Lowest level of a quantum-well structure with 150 meV barriers

In this cross-section the outer rectangles reach to infinity. The inner columns are 8, 3 and 3 nm wide, and the inner rows, from the top, 6 and 6 nm high.

  1    2   [3]   4    5
  6   [7]  [8]  [9]  10
[11] [12] [13] [14]  15
 16  [17]  18  [19]  20

Brackets mark the well material, with V = 0 and effective mass m = 0.067. Elsewhere V = 150 meV and m = 0.084. Bound the lowest level E of −∇·c∇ + V in the plane, where c = (38.1/m) meV·nm², and its binding energy below the continuum of the quantum wells. Where is the coarse lower bound's slack?

Bounds, including those on the binding energy, are rounded outwards (lower ones down, upper ones up). Gaps and binding energies come from the printed bounds.

In meV and nm, c = 568.7 in the well and 453.6 outside. Motion along any one column or row costs at least that line's one-dimensional lowest level ε.

line | well widths | ε ≥
column 1, 6, 11, 16 | 6 nm | 50.7
column 2, 7, 12, 17 | unbounded | 0
column 3, 8, 13, 18 | unbounded | 0
column 4, 9, 14, 19 | unbounded | 0
column 5, 10, 15, 20 | no well | 150
row 1, 2, 3, 4, 5 | 3 nm | 93.3
row 6, 7, 8, 9, 10 | 14 nm | 16.5
row 11, 12, 13, 14, 15 | unbounded | 0
row 16, 17, 18, 19, 20 | 8 nm and 3 nm | 35.4

The outermost lines put the continuum's edge between 35.4113 and 35.4114. With ε as the potential along the other axis, and the smaller c throughout, the adiabatic bound is E ≥ 12.5 by columns and 18.8 by rows. Hard walls around a 14×12 nm rectangle give E ≤ 568.7×85π²/7056 ≤ 67.7, too high to show binding.

Hersch's method gives each shared border its own number p, and adds p∫ψ² over that border to the energy on one side and −p∫ψ² on the other, which changes nothing in total. Each rectangle then separates into intervals with these Robin coefficients at their ends (c∂ψ/∂n + pψ = 0), and E is at least the lowest rectangle's level. The table gives each interval's two coefficients and its ground state, with rounded constants and coordinates measured within the rectangle, and adds up the exact levels, each rounded down.

rectangle | x ends: ground state | y ends: ground state | level ≥
1 | (open, −168): exp(0.370x) | (−166, open): exp(−0.366y) | 150 − 62.3 − 60.8 = 26.9
2 | (168, −70): sinh(0.140x + 0.40) | (−228, open): exp(−0.503y) | 150 − 9.0 − 114.7 = 26.3
3 | (70, 164): cos(0.346x − 0.34) | (−152, open): exp(−0.267y) | 67.9 − 40.7 = 27.2
4 | (−164, 178): sinh(0.358(3−x) + 1.5) | (−172, open): exp(−0.379y) | 150 − 58.1 − 65.3 = 26.6
5 | (−178, open): exp(−0.392x) | (−156, open): exp(−0.344y) | 150 − 69.9 − 53.7 = 26.4
6 | (open, −166): exp(0.366x) | (−168, 166): cosh(0.370(6−y) + 2.6) | 150 − 60.8 − 62.3 = 26.9
7 | (166, 24): sin(0.164x + 0.51) | (−32, 228): sin(0.142(6−y) + 0.34) | 15.2 + 11.4 = 26.6
8 | (−24, 86): cos(0.164x + 0.25) | (−20, 152): sin(0.140(6−y) + 0.48) | 15.3 + 11.1 = 26.4
9 | (−86, 248): sin(0.150(3−x) + 0.33) | (−14, 172): sin(0.156(6−y) + 0.48) | 12.7 + 13.8 = 26.5
10 | (−248, open): exp(−0.547x) | (−6, 156): sin(0.172(6−y) + 0.46) | 150 − 135.6 + 13.3 = 27.7
11 | (open, −86): exp(0.151x) | (138, 168): cos(0.264y − 0.74) | −13.1 + 39.6 = 26.5
12 | (86, 40): cos(0.152x − 0.78) | (56, 32): cos(0.154y − 0.57) | 13.1 + 13.4 = 26.5
13 | (−40, 90): cos(0.129x + 0.50) | (110, 20): cos(0.173y − 0.84) | 9.4 + 17.0 = 26.4
14 | (−90, 246): sin(0.134(3−x) + 0.30) | (122, 14): cos(0.173y − 0.89) | 10.2 + 16.9 = 27.1
15 | (−246, open): exp(−0.542x) | (76, 6): cos(0.153y − 0.83) | 150 − 133.5 + 10.6 = 27.1
16 | (open, −192): exp(0.423x) | (open, −138): exp(0.304y) | 150 − 81.3 − 42.0 = 26.7
17 | (192, 184): cos(0.237x − 0.96) | (open, −56): exp(0.0985y) | 31.9 − 5.6 = 26.3
18 | (−184, 0): cosh(0.460(3−x)) | (open, −110): exp(0.243y) | 150 − 96.2 − 26.7 = 27.1
19 | (0, 224): cos(0.304x) | (open, −122): exp(0.215y) | 52.6 − 26.2 = 26.4
20 | (−224, open): exp(−0.494x) | (open, −76): exp(0.168y) | 150 − 110.7 − 12.8 = 26.5

Hence E ≥ 26.3, set by rectangles 2 and 17. Subdividing tightens this. Each row below uses the optimal p on its grid for the lower bound, and Rayleigh–Ritz with piecewise biquadratic functions for the upper one. Those end in exponential tails.

parts per inner side | per open side | numbers p | lower | upper | gap/binding | time
1 | 1 | 31 | 26.62 | 28.87 | 28% | 10 ms
2 | 2 | 142 | 27.23 | 27.63 | 5.0% | 30 ms
4 | 4 | 604 | 27.386 | 27.458 | 0.90% | 80 ms
8 | 8 | 2488 | 27.432 | 27.451 | 0.24% | 0.3 s
16 | 17 | 10676 | 27.4457 | 27.4503 | 0.058% | 1.5 s

It binds by 7.9610 to 7.9657 meV (the table divides by the first), where the adiabatic bound allows 16.7 and the certificate 9.2.

With undivided rectangles, the best p makes all 20 levels equal, and their Lagrange multipliers act as probabilities. On the best trial state the 20 inequalities have a total slack of 27.4503 − 26.62 ≈ 0.83. The shares, uncertified, are:

rectangle | multiplier | trial probability | slack
12 | 30.2% | 31.8% | 11.8%
17 | 20.1% | 18.3% | 13.5%
7 | 16.1% | 16.7% | 7.1%
13 | 8.2% | 8.5% | 3.2%
8 | 6.1% | 6.2% | 0.7%
11 | 7.2% | 5.7% | 10.4%
14 | 3.1% | 3.3% | 0.3%
9 | 2.5% | 2.5% | 0.2%
18 | 1.5% | 1.7% | 11.3%
16 | 1.3% | 1.3% | 21.9%
6 | 0.9% | 1.0% | 12.4%
19 | 0.6% | 0.7% | 1.0%
2 | 0.6% | 0.7% | 4.0%
3 | 0.7% | 0.6% | 1.3%
4 | 0.2% | 0.2% | 0.6%
the other five together | 0.7% | 0.8% | 0.3%